Fermions at fillings 1/3, 1/2 and 2/3 of the lowest Landau level, with V₅ = 1 and V₇ = 0.1

Spin-polarized fermions on the infinite plane are confined to the lowest Landau level, with ν particles per flux quantum. A pair with relative angular momentum m costs Vₘ, with V₅ = 1 and V₇ = 0.1, and all others zero. We bound e, the least energy per particle, in this projected model.

Bounds are rounded outwards: lower ones down, and upper ones (the trial states' energies) up. Gaps and percentages come from the printed numbers.

The guiding centres Rⱼ have a structure factor s = ⟨|Σⱼ exp(ik·Rⱼ)|²⟩/N ≥ 0, averaged over angles and without the mean density's peak. Write x = k² and [f] = ∫s f exp(−x/2) dx. A particle has on average aₘ = 2ν − 2(−1)ᵐ + [Lₘ] ≥ 0 partners of relative angular momentum m, with Laguerre's Lₘ(x). The statistics make aₘ = 0 for even m. Pairs of holes can't be negative in number either, so aₘ ≥ 8 − 4/ν for odd m. With U = L₅ + 0.1L₇ = 11/10 − (57/10)x + (121/20)x² − (9/4)x³ + (17/48)x⁴ − (31/1200)x⁵ + (7/7200)x⁶ − (1/50400)x⁷, e = ½ΣVₘaₘ = 1.1ν + 1.1 + [U]/2. Since s ≥ 0, any W ≤ U has [W] ≤ [U]. A certificate is a W whose moment the constraints bound from below. Interval arithmetic proves each inequality for all x > 0.

Those are the pair constraints. For three-fermion operators O, ⟨O†O + OO†⟩ ≥ 0 gives matrix conditions on the same unknowns. T2 is for a pair with odd m and a hole with angular momentum j about it, up to some m + j. Its diagonal is aₘ/4 + [ψ] ≥ 1, where ψ = 2(i!/(i + l)!) xˡ Lᵢ⁽ˡ⁾(x)² exp(−x/2), i = min(m, j) and l = |m − j|. T1 is for three particles, up to some total angular momentum, and starts with 3a₁ + a₃ ≥ 16 − 16/(3ν).

ν = 1/3. No short certificate was found that gains much.

ν = 1/2. Use T2 for m = 5 and j = 1, with ψ = (1/60)x⁴(5 − x)² exp(−x/2). The optimum with pair constraints alone violates it, with a₅/4 + [ψ] = 0.211.
W = −1.46L₀ − 0.8L₂ − 0.6L₄ + 0.39L₅ − 0.35L₆ + 0.1L₇ + 1.56ψ = −2.72 + 3.45x − 3.65x²/2 + 2x³/6 − 0.4x⁴/24 − 0.39x⁵/120 + 0.35x⁶/720 − 0.1x⁷/5040 + 1.56ψ ≤ U

x | 0.5 | 1.2 | 2 | 4 | 7 | 10 | 16.2
U | −0.497 | −0.243 | 0.800 | −1.030 | 0.114 | 31.24 | −737
W | −1.385 | −0.246 | 0.582 | −1.815 | 0.090 | 22.44 | −738

So [W] = −5.84 + 5.44ν + 0.1a₇ + 1.56(a₅/4 + [ψ] − 1), and e ≥ 1.65 − 1.56 = 0.09.

ν = 2/3. Take W = U.

So [W] = −22/15 + (a₅ − 2) + 0.1(a₇ − 2), and e ≥ 11/6 − 11/15 = 1.1.

Upper bounds come from Hartree–Fock states. Uniform occupation gives 2νΣVₘ, and each density wave adds its direct energy less its exchange. Laughlin's 1/p state has aₘ = 0 for m < p, so its energy is at most the largest that the constraints then allow. Three crystals that converged poorly are left out.

State | ν = 1/3 | ν = 1/2 | ν = 2/3
uniform occupation | 0.734 | 1.100 | 1.467
stripes | 0.381 (period 7.1) | 0.720 (period 7.9) | 1.291 (period 7.1)
triangular crystal of 2-particle bubbles | 0.621 | – | 1.411 (of holes)
triangular crystal of 3-particle bubbles | 0.274 | 0.965 | 1.237 (of holes)
triangular crystal of 4-particle bubbles | 0.270 | 0.881 | 1.235 (of holes)
Laughlin fluid | 1.719 (1/3) | – | –
triangular Wigner crystal | – | 1.074 | –
domains of Laughlin's 1/3 and 2/3 | – | 1.880 | 1.960

Optimized lower bounds follow, first from the pair constraints up to a given m, and last with one group of them left out.

Constraints | ν = 1/3 | ν = 1/2 | ν = 2/3 | Time
m ≤ 7 | 0 | 0 | 1.100 | 0.02 s
m ≤ 11 | 0 | 0 | 1.100 | 0.02 s
m ≤ 15 | 0 | 0 | 1.100 | 0.03 s
m ≤ 19 | 0 | 0 | 1.100 | 0.04 s
pairs and T1 to 15 | 0 | 0.310 | 1.100 | 0.2 s
pairs and T2 to 4 | 0 | 0 | 1.100 | 0.05 s
pairs and T2 to 10 | 0 | 0.456 | 1.100 | 0.3 s
pairs and T1 to 15 and T2 to 16 | 0 | 0.533 | 1.100 | 0.6 s
m ≤ 19 without aₘ ≥ 0 | −1.226 | −0.369 | 1.099 | –
m ≤ 19 without hole pairs | – | – | 0.487 | –

With gaps relative to the best trial energy:
At ν = 1/3, 0 ≤ e ≤ 0.270 (100%); these constraints give only the trivial lower bound.
At ν = 1/2, 0.533 ≤ e ≤ 0.720 (26%); T1 and T2 close 74% of the gap that pairs leave.
At ν = 2/3, 1.100 ≤ e ≤ 1.235 (11%); T1 and T2 add nothing visible to the pair constraints.

The first amplitudes at the relaxations' optima are uncertified. They're left out for ν = 1/3 and ν = 1/2.

m | 1 | 3 | 5 | 7
ν = 2/3: aₘ with pair constraints | 3.01 | 2.67 | 2.00 | 2.00
in the best trial state | 2.91 | 2.45 | 2.24 | 2.25